Boundary terms in a cluster bound for the periodic Anderson model on the Union Jack lattice at n = 5/4

Spin-½ electrons move on an infinite two-dimensional lattice with sites A and B in each cell. Each site i also has a second orbital, labelled i′. Each cell's bonds, with the far end's cell offset in brackets, are of two types:
  α (half-diagonals): A–B, B–A(1,0), B–A(0,1), B–A(1,1), with t = 1
  β (sides): A–A(1,0), A–A(0,1), with t = 0.5
Coordination numbers are 8 for A, and 4 for B.

  H = −Σ_bonds t T_ij + Σ_sites [U₂ d_i′ + ε′ n_i′ − v T_ii′],

with T_ij = Σ_σ (c†_iσ c_jσ + h.c.), n_i = n_i↑ + n_i↓ and d_i = n_i↑ n_i↓. Here U₂ = 6, ε′ = −3 and v = 0.5. There are n = 5/4 electrons per site, or 5/2 per cell, and e is the ground-state energy per site.

Take the cluster A00 A01 B01, with sites numbered 1 to 3 in that order. Sites are named by position, so B10 is site B of cell (1,0). Which equalities between the means of equivalent operators raise its lower bound on e most, starting from equal weights?

Bounds are rounded outwards (lower ones down, upper ones up). Gaps and percentages come from the printed numbers.

Averaging a ground state over the lattice's symmetries keeps its energy and gives equivalent terms equal means. So if a cluster operator h has the same total coefficient, for each type of term, as one cell of H − μ Σ (n_i + n_i′), then 2e − 2.5μ = ⟨h⟩, which is at least the lowest level λ of h over all sectors of particle number and Sᶻ. Each bound has its own best μ, and a cluster's means refer to a mixture of the lowest states of h with the right density. The cluster has the bonds α 23, β 12. Equal weights give
  h = −0.25(T_11′ + T_22′) − 0.5 T_33′ − 4 T_23 − T_12 + 3(d_1′ + d_2′) + 6 d_3′ − 1.5(n_1′ + n_2′) − 3 n_3′ − μ[0.5(n_1 + n_1′ + n_2 + n_2′) + (n_3 + n_3′)],
and e ≥ −5.8265 at μ ≈ −3.00. The largest sector has 400 states. Some of the means that should agree are (uncertified)
  n_1′ 0.930, n_2′ 0.641;
  T_11′ 0.314, T_22′ 0.277;
  n_1 0.115, n_2 1.126.

Upper bounds come from trial states. Uncorrelated sites, filled at random so as to minimize just the on-site terms, have energy about −3.1365. A Hartree–Fock state (local spins up to 0.47 per orbital, a net spin of 0.47 per site) gives e ≤ −4.0898. Separate strips holding 2/3 of the bonds, in matrix-product states of bond dimension 50, give e ≤ −3.9089. A gap is the distance from a lower bound to −4.0898, relative to the energy −3.1365 + 4.0898 = 0.9533 gained over the uncorrelated sites.

If operators F and G are equivalent in the lattice, a multiple of F − G may be added to h, and the best one forces ⟨F⟩ = ⟨G⟩. We write S_i for the spin at i, X_ij = Σ_σ (c†_iσ c_jσ + h.c.) n_i,−σ and S_ij = ½ c†_i σ c_j + h.c. (σ being the Pauli matrices). For the five types of operator whose means disagree most, among simple ones on up to three orbitals, imposing just the most violated relation gives
  n_2 − n_1, with mean 1.011: e ≥ −5.3151;
  n_1′ n_2 − n_1 n_2′, with mean 0.974: e ≥ −5.7959;
  n_2 n_2′ − n_1 n_1′, with mean 0.626: e ≥ −5.8173;
  n_1′ n_2 n_2′ − n_1 n_1′ n_2′, with mean 0.595: e ≥ −5.8067;
  n_2 T_11′ − n_1 T_22′, with mean 0.323: e ≥ −5.8084.
Each step below makes such trials and keeps the best, reoptimizing all coefficients. An arrow is a translation, and ~ another symmetry.
step | F | G | their sites | ⟨F⟩, ⟨G⟩ before | both after | lower bound | its rise as a share of the starting gap
1 | n_2 | n_1 | A01 → A00 | 1.126, 0.115 | 0.845 | −5.3151 | 29%
2 | T_11′ | T_22′ | A00 → A01 | 0.989, 0.341 | 0.509 | −5.2649 | 2.9%
3 | n_1′ n_2 | n_1 n_2′ | A00 A01 ~ A00 A01 | 0.398, 0.138 | 0.230 | −5.2638 | 0.1%
4 | S_1·S_1′2′ | S_2·S_1′2′ | A00 A01 ~ A01 A00 | 0.077, −0.0001 | 0.005 | −5.2618 | 0.1%
5 | X_2′2 | X_1′1 | A01 → A00 | 0.031, 0.002 | 0.018 | −5.2605 | 0.1%
6 | n_1′ T_22′ | n_2′ T_11′ | A00 A01 ~ A01 A00 | 0.144, 0.112 | 0.138 | −5.2602 | 0.02%
7 | n_1′ T_12′ | n_2′ T_1′2 | A00 A01 ~ A01 A00 | 0.089, 0.062 | 0.063 | −5.2601 | 0.01%

Steps 3, 4, 5, 6 and 7 bring in operators that h did not contain. Rounded to three decimals, the final certificate, at μ = −2.976, adds to h
  1.548(n_2 − n_1) + 0.235(T_11′ − T_22′) + 0.015(n_1′ n_2 − n_1 n_2′) + 0.102(S_1·S_1′2′ − S_2·S_1′2′) + 0.184(X_2′2 − X_1′1) + 0.03(n_1′ T_22′ − n_2′ T_11′) + 0.012(n_1′ T_12′ − n_2′ T_1′2).
With 0, 1, 2, … electrons the lowest levels are about 0.00, −1.51, −3.02, −3.080, −3.080, −3.080, −2.88, −2.39, 0.57, 3.60, 9.42, 16.61, 23.81. The proved minimum gives e ≥ [−3.0803 − 2.976 × 2.5]/2 ≥ −5.2602. A separate certificate, not shown, has less rounded coefficients, and its own minimum over all particle numbers gives −5.2601.

Optimizing the weights of H's terms imposes 4 relations and gives −5.2626. Whole families (on any orbitals, primed or not), with P_ij = c†_i↑ c†_i↓ c_j↓ c_j↑ + h.c., Y_ij = Σ_σ (c†_iσ c_jσ + h.c.)(n_i,−σ − n_j,−σ)² and R_kij = c†_k↑ c†_k↓ (c_i↓ c_j↑ + c_j↓ c_i↑) + h.c., add to that:
family | more relations | lower bound | share of that gap closed
+ S_k·S_ij | 6 | −5.2604 | 0.2%
+ n_k S_i·S_j | 6 | −5.2604 | 0.2%
+ X_ij | 6 | −5.2605 | 0.2%
+ S_i·S_j | 2 | −5.2606 | 0.2%
+ Y_ij | 2 | −5.2609 | 0.1%
+ d_k T_ij | 6 | −5.2609 | 0.1%
+ n_k T_ij | 6 | −5.2617 | 0.1%
+ the families on up to two orbitals together | 24 | −5.2592 | 0.3%
+ the families on up to three orbitals together | 62 | −5.2580 | 0.4%
The single families' largest mismatches at the optimized weights are S_1·S_1′2′ 0.074 against S_2·S_1′2′ 0.001; n_1 S_2·S_2′ −0.019 against n_2 S_1·S_1′ −0.053; X_11′ 0.268 against X_22′ 0.200; S_2·S_2′ −0.024 against S_1·S_1′ −0.064; Y_11′ 0.282 against Y_22′ 0.209; d_2 T_12′ −0.060 against d_1 T_1′2 −0.076; n_1′ T_22′ 0.143 against n_2′ T_11′ 0.104.
The families d_k S_i·S_j, R_kij, n_i d_j, n_k n_i n_j, n_i n_j, T_ij, P_ij, d_i and d_i d_j, with 28 relations in all, gain next to nothing alone and have no row. The last row took 4 s from a warm start, and the seven chosen relations reach 99.6% of its gain over their starting point.

The gap 1.1682 of the best bound splits among the terms of H by the difference of their uncertified means:
term | coefficient per site | mean in the bound | in the best trial state | part of the gap
d_i′ on A | 3 | 0.0005 | 0.0010 | 0.002
n_i′ on A | −1.5 | 0.285 | 0.944 | −0.989
T_ii′ on A | −0.25 | 0.487 | 0.336 | 0.038
d_i′ on B | 3 | 0.0012 | 0.0007 | −0.002
n_i′ on B | −1.5 | 0.716 | 0.948 | −0.348
T_ii′ on B | −0.25 | 0.516 | 0.347 | 0.042
T_ij on α bonds | −2 | 1.477 | 0.442 | 2.070
T_ij on β bonds | −0.5 | 1.116 | 0.407 | 0.355

Result: −5.2580 ≤ e ≤ −4.0898, a gap of 123%. The lower bound comes from adding the families on up to three orbitals together, by a separate certificate that is not shown.